Partition function of an Ising ferromagnet on a random cubic graph

Spins σ = ±1 on sites a to n have H = −ΣJσσ′ over 21 bonds.
J = 1: af, ai, bg, bm, ck, dh, eh, el, hj, il, km
J = 2: bc, dl, ef, gn, jk
J = 3: ag, cf, dn, in, jm
Bound ln Z at kT = 5.

Bounds are rounded outwards (lower ones down, upper ones up), and the gaps between them come from the printed numbers.

As a trial state, keep only the tree af, ag, bc, cf, ck, dl, dn, ef, eh, gn, in, jk, jm. Correlations multiply along it, with t₁ = tanh(1/5) = 0.1974, t₂ = tanh(2/5) = 0.3799 and t₃ = tanh(3/5) = 0.5370, so the other bonds' J⟨σσ⟩ are: ai via gn, t₂t₃²; bg via cfa, t₁t₂t₃²; bm via ckj, t₁t₂²t₃; dh via ngafe, t₁²t₂²t₃²; el via fagnd, t₁t₂³t₃²; hj via efck, t₁²t₂²t₃; il via nd, t₂t₃²; km via j, t₂t₃. Gibbs–Bogoliubov adds (t₂t₃ + 2t₂t₃² + t₁t₂²t₃ + t₁t₂t₃² + t₁²t₂²t₃ + t₁²t₂²t₃² + t₁t₂³t₃²)/T to 14 ln 2 + 3 ln cosh(1/5) + 5 ln cosh(3/5) + 5 ln cosh(2/5), so ln Z ≥ 11.097. Retuning the tree's correlations gives 11.116, with jk moving most, to 0.49.

If a random tree contains each bond with probability ρ, then H is the mean of tree models with couplings J/ρ, and convexity bounds ln Z from above. With the two trees
af, ag, ai, bc, cf, ck, dl, dn, eh, hj, in, jm, km
ag, bg, bm, cf, dh, dn, ef, el, gn, il, in, jk, jm
equally likely, ln Z ≤ 14 ln 2 + (11/2) ln cosh(2/5) + 5 ln cosh(3/5) + (5/2) ln cosh(4/5) ≤ 11.711. Weighting all spanning trees by Π|J| makes ρ = |J| times the effective resistance: it runs from about 0.38 on km to about 0.82 on cf. The unrounded values give 11.754.

Any n sites can hold Σρ ≤ n − 1, and within that limit the best ρ evens out |J|/ρ. Taking the densest part each time, and then contracting it, gives the bonds among a, d, g, i, l, n, with Σ|J| = 15 for five tree bonds; then jk, jm, km, with Σ|J| = 6 for two tree bonds; then cf, with Σ|J| = 3 for one tree bond; then the rest, with Σ|J| = 12 for five tree bonds. So ln Z ≤ 14 ln 2 + 8 ln cosh(3/5) + 5 ln cosh(12/25) ≤ 11.621, whatever the signs.

Splitting Z by the relative signs of some spins merges them into one, which feels the sum of their fields. Each line bounds one branch's ln Z with its own best ρ, after any constant ΣJσσ′/T among the merged spins.
d = i: field a + h + 3l + 6n; 13 ln 2 + ln cosh(6/5) + 6 ln cosh(3/5) + 5 ln cosh(12/25) ≤ 11.1806
d = −i: field −a + h + l; 13 ln 2 + 4 ln cosh(3/5) + 8 ln cosh(2/5) ≤ 10.3151
d = i = g: field 4a + b + h + 3l + 8n; 12 ln 2 + ln cosh(8/5) + ln cosh(4/5) + 4 ln cosh(3/5) + 5 ln cosh(12/25) ≤ 10.792
d = i = −g: field −2a − b + h + 3l + 4n; 12 ln 2 + ln cosh(4/5) + 4 ln cosh(3/5) + 6 ln cosh(7/15) ≤ 9.920
d = −i = g: field 2a + b + h + l + 2n; 12 ln 2 + 3 ln cosh(3/5) + 6 ln cosh(13/30) + 2 ln cosh(2/5) ≤ 9.531
d = −i = −g: field −4a − b + h + l − 2n; 12 ln 2 + ln cosh(4/5) + 3 ln cosh(3/5) + 5 ln cosh(11/25) + 2 ln cosh(2/5) ≤ 9.744
The table sums Z over these branches and those of further splits, giving each its own retuned tree for the lower bound. The spins are picked greedily for the upper bound, in an untimed search. Gaps are relative to ln Z − 14 ln 2, which by enumeration is 1.561.
spins merged | ln Z ≥ | ln Z ≤ | gap | time
di | 11.140 | 11.532 | 25% | 0.1 s
dig | 11.151 | 11.511 | 23% | 0.3 s
dige | 11.192 | 11.499 | 20% | 0.4 s
digea | 11.203 | 11.417 | 14% | 0.7 s
digeac | 11.222 | 11.358 | 8.7% | 1 s
digeacm | 11.238 | 11.337 | 6.3% | 1 s
digeacmj | 11.264 | 11.265 | 0.064% | 0.4 s

Of one ring of 3 bonds, none is frustrated; of four rings of 4 bonds, none is frustrated. Enumeration gives the levels −36 (×2), −30 (×4), −28 (×12), −26 (×22), … and ln Z = 11.265. Bethe's choice ρ = 1 gives 11.163, which the bounds already show to be too low. At other temperatures, without branching, ln Z is bounded as follows.
T | tree ≥ | exact | reweighted ≤
20 | 9.78 | 9.80 | 9.83
10 | 10.05 | 10.09 | 10.21
5/2 | 15.62 | 15.89 | 16.48
5/4 | 29.51 | 29.52 | 29.67